Sums of squares for the gap of a qutrit chain with a matrix-product ground state

On an infinite chain with the states |0⟩, |1⟩, |2⟩, Ω has amplitudes ⋯A(s₁)A(s₂)⋯, where
A(0) = [[2,0], [−2,0]]
A(1) = [[2,1], [2,0]]
A(2) = [[0,0], [0,1]]
In H = Σhᵢ, each h projects 2 adjacent sites on the kernel of their density matrix in Ω. Bound the bulk gap Δ.

All bounds are rounded outwards (lower ones down, upper ones up). The percentage width comes from the printed bounds, as does the percentage after “at least”, which is rounded down.

The entries of A(s₁)A(s₂) give the 2-site states that occur in Ω:
(1,1): 4|00⟩ + 4|01⟩ + 2|10⟩ + 6|11⟩
(1,2): 2|01⟩ + 2|11⟩ + |12⟩
(2,1): −4|00⟩ − 4|01⟩ + 4|10⟩ + 4|11⟩ − 2|20⟩ + 2|21⟩
(2,2): −2|01⟩ + 2|11⟩ + |22⟩
They span 4 of 9 dimensions. Products of length 2 span all 2×2 matrices and 3 sites have exactly 4 zero-energy states. So on any longer stretch those differ only by their end indices, and Ω is the infinite chain's only one. The range of h, split into the parts P that it does not mix, is the orthogonal complement, spanned by these vectors:
P₁: |02⟩
P₂: |20⟩ + |21⟩; |00⟩ − |01⟩ + 2|12⟩ − 2|22⟩; |00⟩ + |10⟩ − |11⟩ + 2|12⟩ − |20⟩ + |21⟩ + 2|22⟩; |00⟩ − 2|10⟩ − 3|20⟩ + 3|21⟩

The transfer map E(X) = ΣA(s)XA(s)ᵀ is [[8,2,2,1], [0,0,2,0], [0,2,0,0], [8,0,0,1]] on X₁₁,X₁₂,X₂₁,X₂₂. From (x + 2)x(x − 2)(x − 9) = 0 its top eigenvalue is λ = 9, with left eigenvector L = [[56,16], [16,7]] and right R = diag(1, 1). The next in modulus is 2, so the correlation length is 0.665.

One site has density matrix [[124,196,0], [196,436,16], [0,16,7]]/567. A single mode Σₓe^(ikx)(Oₓ − ⟨O⟩)Ω is orthogonal to Ω, so Δ is at most its energy f/S, where f and S are the Fourier sums over all x of ⟨O₀†HOₓ⟩ and of the connected Cₓ = ⟨O₀†Oₓ⟩. Cₓ and S come from unrounded values:
O | ⟨O⟩ | C₀, C₁, C₂ | f | k | S | Δ ≤
|0⟩⟨0| | 124/567 | 0.171, 0.0494, 0.00617 | 110/1593 + 0.02247 cos k | 0 | 0.2855 | 0.321
|0⟩⟨1| | 28/81 | 0.649, −0.0286, 0.0139 | 0.320 − 0.0180 cos k | π | 0.742 | 0.456
|0⟩⟨2| | 0 | 1/81, 0, 0 | 0.01032 | 0 | 1/81 | 0.836
|1⟩⟨0| | 28/81 | 0.0992, −0.0286, 0.0139 | 0.0449 − 0.000684 cos k | π | 0.192 | 0.238
|1⟩⟨1| | 436/567 | 0.178, 0.0507, 0.00896 | 926/9499 + 0.0160 cos k | 0 | 0.302 | 0.376
|1⟩⟨2| | 16/567 | 0.0115, −0.000796, 0.00121 | 0.006608 − 0.0008942 cos k | π | 0.01605 | 0.468
|2⟩⟨0| | 0 | 124/567, 0, 0 | 0.401 | 0 | 124/567 | 1.84
|2⟩⟨1| | 16/567 | 0.768, −0.000796, 0.00121 | 1.31 + 0.0237 cos k | π | 0.773 | 1.67
|2⟩⟨2| | 1/81 | 80/6561, 8/6561, 0 | 0.0182 + 0.00176 cos k | 0 | 32/2187 | 1.37
Optimizing a plane wave of one tensor B that replaces the A's on 1, 2, 3, 4, 5 sites (8, 24, 72, 216, 648 parameters, 3 s) gives Δ ≤ 0.1518, 0.14734, 0.14715, 0.14714, 0.14714 at k = π.

Lower bounds. Let εₘ be the least nonzero level of m consecutive terms with open ends. Terms more than 1 apart commute, so their products are ≥ 0, and ‖h‖ ≤ 1. Squaring the block and adding its translates, as Knabe did, then gives Δ ≥ (mεₘ − 1)/(m − 1), which no length below makes positive. More flexibly, a semidefinite program makes Σᵢⱼhᵢhⱼ/(m − |i − j|) − γΣhᵢ/m + Y⊗1 − 1⊗Y ≥ 0 on the block, where Y acts on the excited states of m − 1 terms, within each class of strings that they connect. Over all translates Y cancels and only distant products are missing, so H² ≥ γH and Δ ≥ γ.
m | largest matrix | εₘ ≥ | unknowns in Y | γ | seconds
2 | 27 | 0.1308 | 11 | fails (≈ −0.33) | 0.02
3 | 81 | 0.1340 | 276 | 0.1447 | 0.1
4 | 243 | 0.1330 | 3003 | 0.14689 | 9.5

What mattered at m = 3. Each version of that inequality is limited by a worst block state (uncertified), whose products at distance 0, 1, … add up to about the best γ, in units of its energy. With Y = 0 it has 48, 50, 2% of its energy on successive terms, whereas Y forces equal shares.
version | % of its energy in the leading parts of h | products by distance | γ
Y = 0 | P₂: 87, P₁: 13 | 1.000, −1.299, 0.005 | none
no products beyond distance 1 | P₂: 82, P₁: 18 | 1.000, −1.076 | none
full | P₂: 92, P₁: 8 | 1.000, −0.882, 0.027 | 0.1447
The best trial state puts 7, 93% of its energy in P₁, P₂.

So 0.14689 ≤ Δ ≤ 0.14714, a width of 0.17% of the upper bound. The level ε₄ ≤ 0.1331, with 44, 47, 6, 3% of its energy on successive terms, lies at least 9.3% below Δ: the ends put it inside the bulk gap. A ring of 9 sites has gap 0.151 (uncertified), but these bounds are for the infinite chain.